Moment hierarchy for the spin-1/2 Heisenberg model on a bond-depleted triangular lattice, J = (1, 0.3, 0.5, −1)

Spins 1/2 sit on an infinite triangular lattice with 1/12 of its bonds removed. Its 2D cell has four sites (A, B, C1, C2), and C1(1,0) is C1 shifted by (1,0) cells. Each cell's eleven bonds form four symmetry classes:
class 1, J₁ = 1: A–C1, A–C1(1,0), A–C2, A–C2(1,0) (making one-dimensional strands)
class 2, J₂ = 0.3: B–C1, B–C1(1,0), B–C2(0,−1), B–C2(1,−1) (making one-dimensional strands)
class 3, J₃ = 0.5: A–B, A–B(0,1) (making chains)
class 4, J₄ = −1: C1–C2 (making dimers)
H = Σ J Sᵢ·Sⱼ counts each bond once, with ħ = 1. Bound the ground-state energy per site, e.

Bounds and proved ranges are rounded outwards (lower ends down, upper ends up). Gaps and percentages come from the printed numbers.

Let c₁, c₂, c₃, c₄ be the means of ⟨S·S⟩ over each class. Then e = c₁ + 0.3 c₂ + 0.25 c₃ − 0.25 c₄. Squares give a first bound. Their four-spin terms cancel by S×S = iS, and an unbonded pair is given its extreme S·S.
Let S be A's spin, and L₁ the sum over C1, C1(1,0), C2, C2(1,0) and L₃ the sum over B, B(0,1). For U = −3S − 0.5 L₁ − 0.2 L₃ + iS×(L₁ + 0.5 L₃) and V = 1.5 + S·(L₁ + 0.5 L₃),
  0 ≤ U†·U + V² = 9 + 10S·L₁ + 5.25 S·L₃ + L₁² + 0.95 L₁·L₃ + 0.2275 L₃².
On average S·L₁ = 4c₁, S·L₃ = 2c₃, L₁² ≤ 5 + 4c₄, L₁·L₃ ≤ 1 + 4c₂ and L₃² ≤ 2, so 40c₁ + 3.8 c₂ + 10.5 c₃ + 4c₄ ≥ −15.405.
Let S be C1's spin, and L₁ the sum over A, A(−1,0), L₂ the sum over B, B(−1,0) and L₄ the spin of C2. For U = −3S − 0.5 L₁ − 0.5 L₂ + 0.3 L₄ + iS×(L₁ + 0.9 L₂ − 0.7 L₄) and V = 1.5 + S·(L₁ + 0.9 L₂ − 0.7 L₄),
  0 ≤ U†·U + V² = 9 + 10S·L₁ + 9.39 S·L₂ − 9.01 S·L₄ + L₁² + 1.85 L₁·L₂ − 1.35 L₁·L₄ + 0.8575 L₂² − 1.245 L₂·L₄ + 0.4575 L₄².
On average S·L₁ = 2c₁, S·L₂ = 2c₂, S·L₄ = c₄, L₁² ≤ 2, L₁·L₂ ≤ 0.5 + 2c₃, L₁·L₄ = 2c₁, L₂² ≤ 2, L₂·L₄ ≥ −1.5 and L₄² = 0.75, so 17.3 c₁ + 18.78 c₂ + 3.7 c₃ − 9.01 c₄ ≥ −15.850625.
Multiplying by 0.01983 and 0.01196 and adding gives e ≥ −0.49506 + R, with the remainder R = −0.00011 c₁ + 0.00004 c₂ − 0.00247 c₃ − 0.22157 c₄ (rounded away from zero). Since c₁ ≤ 1/4, c₂ ≥ −3/4, c₃ ≤ 1/4 and c₄ ≤ 1/4, R ≥ −0.05607. So e ≥ −0.5512.

Any state bounds e from above. These repeat a unit along the given cell vectors, perhaps with commuting or disjoint gates on top, so that interval arithmetic can evaluate them on the infinite lattice.
optimized unit | repeated by | e ≤
four unentangled spins | (1,0) (0,1) | −0.3260
four spins with 11 commuting gates exp(−iθSᶻSᶻ), one a bond, in local axes | (1,0) (0,1) | −0.4328
one 16-site cluster | (2,1) (0,2) | −0.4388
one 16-site cluster joined by four 4-site gates | (2,−2) (1,1) | −0.4542

The matrix ⟨P†Q⟩ over any list of operators is positive semidefinite in every state. A ground state averaged over symmetries keeps its energy, so entries can be equated under translations and 4 point operations, and many vanish or coincide by spin symmetries and time reversal. Optimizing over the remaining entries, or moments, is a semidefinite program, whose dual certificate is verified in interval arithmetic. Lists are centred on A, B and C1, with 1 included, and reach is the sum of an operator's sites' distances from the centre, in bonds. For example, with A, C1, B as sites 0 to 2, the matrix's real part, summed over components, includes
P \ Q | S₀ | S₁ | S₂ | iS₀×S₁ | iS₀×S₂
S₀ | 3/4 | c₁ | c₃ | −c₁ | −c₃
S₁ | c₁ | 3/4 | c₂ | c₁ | 0
S₂ | c₃ | c₂ | 3/4 | 0 | c₃
iS₀×S₁ | −c₁ | c₁ | 0 | 3/8 − (1/2)c₁ | (1/2)c₂
iS₀×S₂ | −c₃ | 0 | c₃ | (1/2)c₂ | 3/8 − (1/2)c₃

rung | operators added (how many at each centre) | moments | e ≥ | relative gap to −0.4542 | uncertified c₁, c₂, c₃, c₄ | seconds
1 | Sᵢ to reach 1 (7+7+6) | 15 | −0.9782 | 115% | −0.73, −0.55, 0.44, 0.75 | <0.1
2 | Sᵢ to reach 3 (37+37+35) | 92 | −0.9782 | 115% | −0.73, −0.55, 0.44, 0.75 | <0.1
3 | Sᵢ·Sⱼ on bonds to reach 4 (38+40+33) | 264 | −0.5487 | 21% | −0.41, −0.39, 0.17, 0.24 | 0.1
4 | Sᵢ×Sⱼ on bonds to reach 3 (26+28+25) | 482 | −0.4852 | 6.8% | −0.37, −0.27, 0.10, 0.24 | 0.3
5 | rank-2 SᵢSⱼ on bonds to reach 3 (26+28+25) | 482 | −0.4852 | 6.8% | −0.37, −0.27, 0.10, 0.24 | 0.3
6 | products of spins two steps apart to reach 2 (63+69+51) | 1080 | −0.4760 | 4.8% | −0.36, −0.30, 0.14, 0.24 | 2
7 | three-spin products to reach 2 (60+60+40) | 1382 | −0.4733 | 4.2% | −0.36, −0.29, 0.15, 0.24 | 3
8 | Sᵢ to reach 4 (61+61+59); Sᵢ·Sⱼ on bonds to reach 6 (82+82+78); products of spins two steps apart to reach 3 (135+129+105); three-spin products to reach 3 (140+140+116) | 4486 | −0.4692 | 3.3% | −0.36, −0.29, 0.15, 0.24 | 38
Rank 2 is the symmetric traceless part of the tensor product, and pairs two steps apart get all three products. Three-spin products live on connected triples, as Sᵢ(Sⱼ·Sₖ) and Sᵢ·(Sⱼ×Sₖ). The levels of a four-arm star require 4c₁ ≥ −1.5, but rungs 1, 2 and 3 have −2.92, −2.92 and −1.64. Rung 4 has −1.48.

Starting from rung 7's −0.4733, each group of operators is either dropped or extended by one shell, and the extensions' gains were used to choose rung 8:
operators | e ≥ if dropped | next reach (how many) | moments | e ≥ if extended
Sᵢ | −0.4799 | 4 (61+61+59) | 2150 | −0.4725
Sᵢ·Sⱼ on bonds | −0.4736 | 5 (68+66+60) | 1739 | −0.4729
Sᵢ×Sⱼ on bonds | −0.4776 | 4 (38+40+33) | 1662 | −0.4732
rank-2 SᵢSⱼ on bonds | −0.4733 | 4 (38+40+33) | 1662 | −0.4733
products of spins two steps apart | −0.4767 | 3 (135+129+105) | 2225 | −0.4726
three-spin products | −0.4760 | 3 (140+140+116) | 2172 | −0.4709
Dropping Sᵢ costs most, 0.0066 or 35% of that rung's gap. Of the extensions that were run, that of three-spin products gains most, 0.0024 or 13% of that rung's gap. Adding Sᵢ·Sⱼ on bonds gained 0.4295 at first, but only 0.0003 of that is lost by dropping them now.

Rung 8 raises the −0.5512 worked out above to −0.4692, with a separate certificate that isn't printed. So −0.4692 ≤ e ≤ −0.4542, which is 0.1282 to 0.1432 below the unentangled state's −0.3260. Diagonalizing 20 sites with periods (2,−1) (1,2) gives an uncertified −0.4646. Minimizing and maximizing a mean under rung 7 and e ≤ −0.4542 bounds it too.
symmetry-averaged mean | rung 8, uncertified | best trial state | proved range
c₁ | −0.361 | −0.359 | −0.370 to −0.316
c₂ | −0.286 | −0.241 | −0.351 to −0.096
c₃ | 0.151 | 0.152 | not run
c₄ | 0.239 | 0.245 | ≥ 0.164
S·S on A–A(1,0) (2 steps) | 0.187 | not run | 0.047 to 0.248
S·S on A–C1(0,1) (2 steps) | −0.068 | not run | −0.227 to 0.196
S·S on A–C1(−1,0) (3 steps) | −0.163 | not run | −0.303 to 0.034
S·S on A–C1(0,−1) (3 steps) | −0.072 | not run | not run
S·S on A–A(2,0) (4 steps) | 0.136 | not run | not run

At other values of J₄, rung 7 and a state with commuting gates, its repeating unit and angles chosen afresh for each row, give these bounds, beside the rung's uncertified means:
J₄ | e ≥ | e ≤ | relative gap | c₁ | c₂ | c₃ | c₄ | S·S on A–A(1,0)
−1.75 | −0.5187 | −0.4787 | 8.4% | −0.36 | −0.29 | 0.15 | 0.24 | 0.19
−1.5 | −0.5035 | −0.4634 | 8.7% | −0.36 | −0.29 | 0.15 | 0.24 | 0.19
−1.25 | −0.4883 | −0.4481 | 9.0% | −0.36 | −0.29 | 0.15 | 0.24 | 0.19
−0.75 | −0.4584 | −0.4176 | 9.8% | −0.36 | −0.30 | 0.15 | 0.24 | 0.19
−0.5 | −0.4437 | −0.4025 | 10% | −0.36 | −0.30 | 0.15 | 0.23 | 0.19
0 | −0.4156 | −0.3725 | 12% | −0.36 | −0.31 | 0.13 | 0.21 | 0.19